Magnetization curves of an Ising model on the fcc lattice, with J₁, J₃ and J₄

The infinite fcc lattice consists of the integer points (x, y, z) with x + y + z even, with metric R² = x² + y² + z². Each site has a spin σ = ±1, and H = Σ J σᵢσⱼ, counting each pair once, with couplings labelled by symmetry class.

class | R² | example | pairs per site
1 | 2 | (0,0,0) to (1,1,0) | 6
3 | 6 | (0,0,0) to (2,1,1) | 12
4 | 8 | (0,0,0) to (2,2,0) | 6

Bound the least energy per site E₀ at each magnetization M from 0 to 1, for (J₁, J₃, J₄) = (12, −4, −1), (5, −3, 1) and (10, −3, 3).

With spatial averages M = ⟨σ⟩ and C = ⟨σᵢσⱼ⟩, the energy per site is E = 6J₁C₁ + 12J₃C₃ + 6J₄C₄. An inequality that holds in every state of a small cluster can be averaged over all the cluster's symmetry images. That makes it a linear constraint on these moments in any configuration, periodic or not. Below, a, b, c, … are the values on a cluster's sites, in order, and brackets give the classes of their pairs. Coexisting domains of two structures attain the chord between their points (M, E). Kanamori's method proves a chord to be E₀ by writing E minus the chord as a sum of nonnegative terms.

For (12, −4, −1), E = 72C₁ − 48C₃ − 6C₄. A search of periodic cells suggests these structures, with moments (M, C₁, C₃, C₄):
I: σ = −1 only where 2x + z ≡ 0, 1 mod 4 (4-site cell, chalcopyrite-like order); (0, −1/3, 1/3, −1/3); E = −38
II: σ = −1 only where 2x + z ≡ 0 mod 4 (4-site cell, D0₂₂ order); (1/2, 0, 1/3, 1/3); E = −18
III: σ = +1 everywhere; (1, 1, 1, 1); E = 18

On the regular tetrahedron a (0,0,0), b (1,1,0), c (1,0,1), d (0,1,1) [all pairs in class 1], ⟨(a+b+c+d−1)²⟩ = 5 − 8M + 12C₁ ≥ 1, as the sum is odd, so L₁ = 1 − 2M + 3C₁ ≥ 0.
On the tetrahedron a (0,−1,−1), b (2,0,0), c (1,1,0), d (1,0,1) [bc, bd, cd in class 1; ab, ac, ad in 3], ⟨(b+c+d−a−1)²⟩ = 5 − 4M + 6C₁ − 6C₃ ≥ 1, so L₂ = 2 − 2M + 3C₁ − 3C₃ ≥ 0.
On a (2,1,−1), b (0,0,0), c (2,2,0), d (1,0,1), e (0,1,1) [ac, bd, be, de in 1; ab, ad, cd, ce in 3; ae, bc in 4], ⟨(b+d+e−a−c)²⟩ = 5 + 8C₁ − 8C₃ − 4C₄ ≥ 1, so L₃ = 1 + 2C₁ − 2C₃ − C₄ ≥ 0.
Chord I–II is exact, as E − (40M − 38) = 8L₁ + 12L₂ + 6L₃ ≥ 0.
On (0,0,0), (1,1,0) [in class 1], L₄ = ⟨(1−a)(1−b)⟩ = 1 − 2M + C₁ ≥ 0.
Chord II–III is exact, as E − (72M − 54) = 12L₂ + 6L₃ + 24L₄ ≥ 0.

So in a field, with energy E − hM, M = 0 for 0 < h < 40, M = 1/2 for 40 < h < 72 and M = 1 for h > 72. A linear program at fixed M also bounds E₀, starting from the range that the one-site moment leaves each term alone (Fréchet's inequalities). The table gives its bound at the M of I and II as larger clusters are admitted, and the worst gap there, relative to the 38 by which I beats a random arrangement with the same M, which has E = 0.

M | 0 | 1/2 | gap
each term alone (Fréchet) | −126 | −54 | 232%
plus L on ≤ 4 sites | −46 | −22 | 21%
plus L on ≤ 5 sites | −38 | −18 | 0

For (5, −3, 1), E = 30C₁ − 36C₃ + 6C₄. The candidates are:
I: M = 0, E = −24
IV: σ = −1 only where 2y − z ≡ 0, 3 mod 8 (8-site cell); (1/2, 1/12, 5/12, 0); E = −25/2
III: M = 1, E = 0

On the regular tetrahedron a (0,0,0), b (2,2,0), c (2,0,2), d (0,2,2) [all pairs in class 4], ⟨(a+b+c+d−1)²⟩ = 5 − 8M + 12C₄ ≥ 1, so L₅ = 1 − 2M + 3C₄ ≥ 0.
On a (2,0,0), b (1,1,0), c (0,2,0), d (1,0,1), e (0,1,1), f (0,0,2), g (2,2,2) [ab, ad, bc, bd, be, ce, de, df, ef in 1; ae, bf, bg, cd, dg, eg in 3; ac, af, ag, cf, cg, fg in 4], ⟨(a−b+c−d−e+f+2g−1)²⟩ = 11 − 4M − 6C₁ − 18C₃ + 18C₄ ≥ 1, so L₆ = 5 − 2M − 3C₁ − 9C₃ + 9C₄ ≥ 0.
Chord I–IV is exact, as E − (23M − 24) = (21/2)L₂ + (1/2)L₅ + (1/2)L₆ ≥ 0.
On (0,0,0), (2,2,0) [in class 4], L₇ = ⟨(1−a)(1−b)⟩ = 1 − 2M + C₄ ≥ 0.
Chord IV–III is exact, as E − (25M − 25) = (21/2)L₂ + (1/2)L₆ + (3/2)L₇ ≥ 0.
So M = 0 for 0 < h < 23, M = 1/2 for 23 < h < 25 and M = 1 for h > 25. At M = 0 the linear program's bound, with Fréchet's inequalities always kept, drops from −24 to −28 without L₆. No other single L matters there.

For (10, −3, 3), E = 60C₁ − 36C₃ + 18C₄. The candidates are:
I: M = 0, E = −38
V: σ = −1 only where x − z ≡ 0 mod 3 (3-site cell); (1/3, −1/9, 1/3, −1/9); E = −62/3
IV: M = 1/2, E = −10
VI: σ = −1 only where 2x + z ≡ 0 mod 5 (5-site cell, D1ₐ order); (3/5, 1/5, 7/15, 1/5); E = −6/5
III: M = 1, E = 42

Chord I–V is exact, as E − (52M − 38) = 8L₁ + 12L₂ + 6L₅ ≥ 0.
On a (0,−1,−1), b (−1,0,−1), c (1,0,−1), d (0,1,−1), e (−1,−1,0), f (1,−1,0), g (0,0,0), k (2,0,0), l (−1,1,0), m (1,1,0), o (0,2,0), p (0,−1,1), r (−1,0,1), s (1,0,1), t (0,1,1), u (0,0,2), add these lines, whose means follow the arrows:
  −4(k + o + u) − 6(a + b + c + d + e + f + l + m + p + r + s + t) − 14g → −98M
  3(ag + bg + cg + dg + eg + fg + gl + gm + gp + gr + gs + gt) + ab + ac + ae + af + bd + be + bl + cd + cf + cm + dl + dm + ep + er + fp + fs + lr + lt + ms + mt + pr + ps + rt + st → 60C₁
  al + am + ar + as + bf + bm + bp + bt + ce + cl + cp + ct + de + df + dr + ds + es + et + fr + ft + lp + ls + mp + mr → 24C₃
  4(ko + ku + ou) + at + bs + cr + dp + em + fl → 18C₄
  ad + ap + bc + br + cs + dt + ef + el + fm + lm + pt + rs − 4(gk + go + gu) → 0, in a further class 2, with R² = 4
Over 2¹⁶ states the least sum is −36, so L₈ = 18 − 49M + 30C₁ + 12C₃ + 9C₄ ≥ 0.
Chord V–IV is not proved: E − (64M − 982/23) = (16/23)L₁ + (324/23)L₂ + (102/23)L₅ + (12/23)L₈ ≥ 0 falls 16/23 short, at moments (9/23, −5/69, 1/3, −5/69) for which no structure was found.
On a (2,0,0), b (1,1,0), c (0,2,0), d (1,0,1), e (0,1,1), f (0,0,2) [ab, ad, bc, bd, be, ce, de, df, ef in 1; ae, bf, cd in 3; ac, af, cf in 4], ⟨(a+b+c+d+e+f−3)²⟩ = 15 − 36M + 18C₁ + 6C₃ + 6C₄ ≥ 1, so L₉ = 7 − 18M + 9C₁ + 3C₃ + 3C₄ ≥ 0.
Chord IV–VI is exact, as E − (88M − 54) = 14L₂ + 12L₇ + 2L₉ ≥ 0.
Chord VI–III is exact, as E − (108M − 66) = 12L₂ + 24L₄ + 18L₇ ≥ 0.
So M = 0 for 0 < h < 52, M = 3/5 for 88 < h < 108 and M = 1 for h > 108. This leaves out the structures next to an unproved chord. At M = 0 the linear program's bound drops from −38 to −302/7 without L₁. No other single L matters there.

The searches whose results were kept took 1 s, with candidate clusters and inequalities already listed.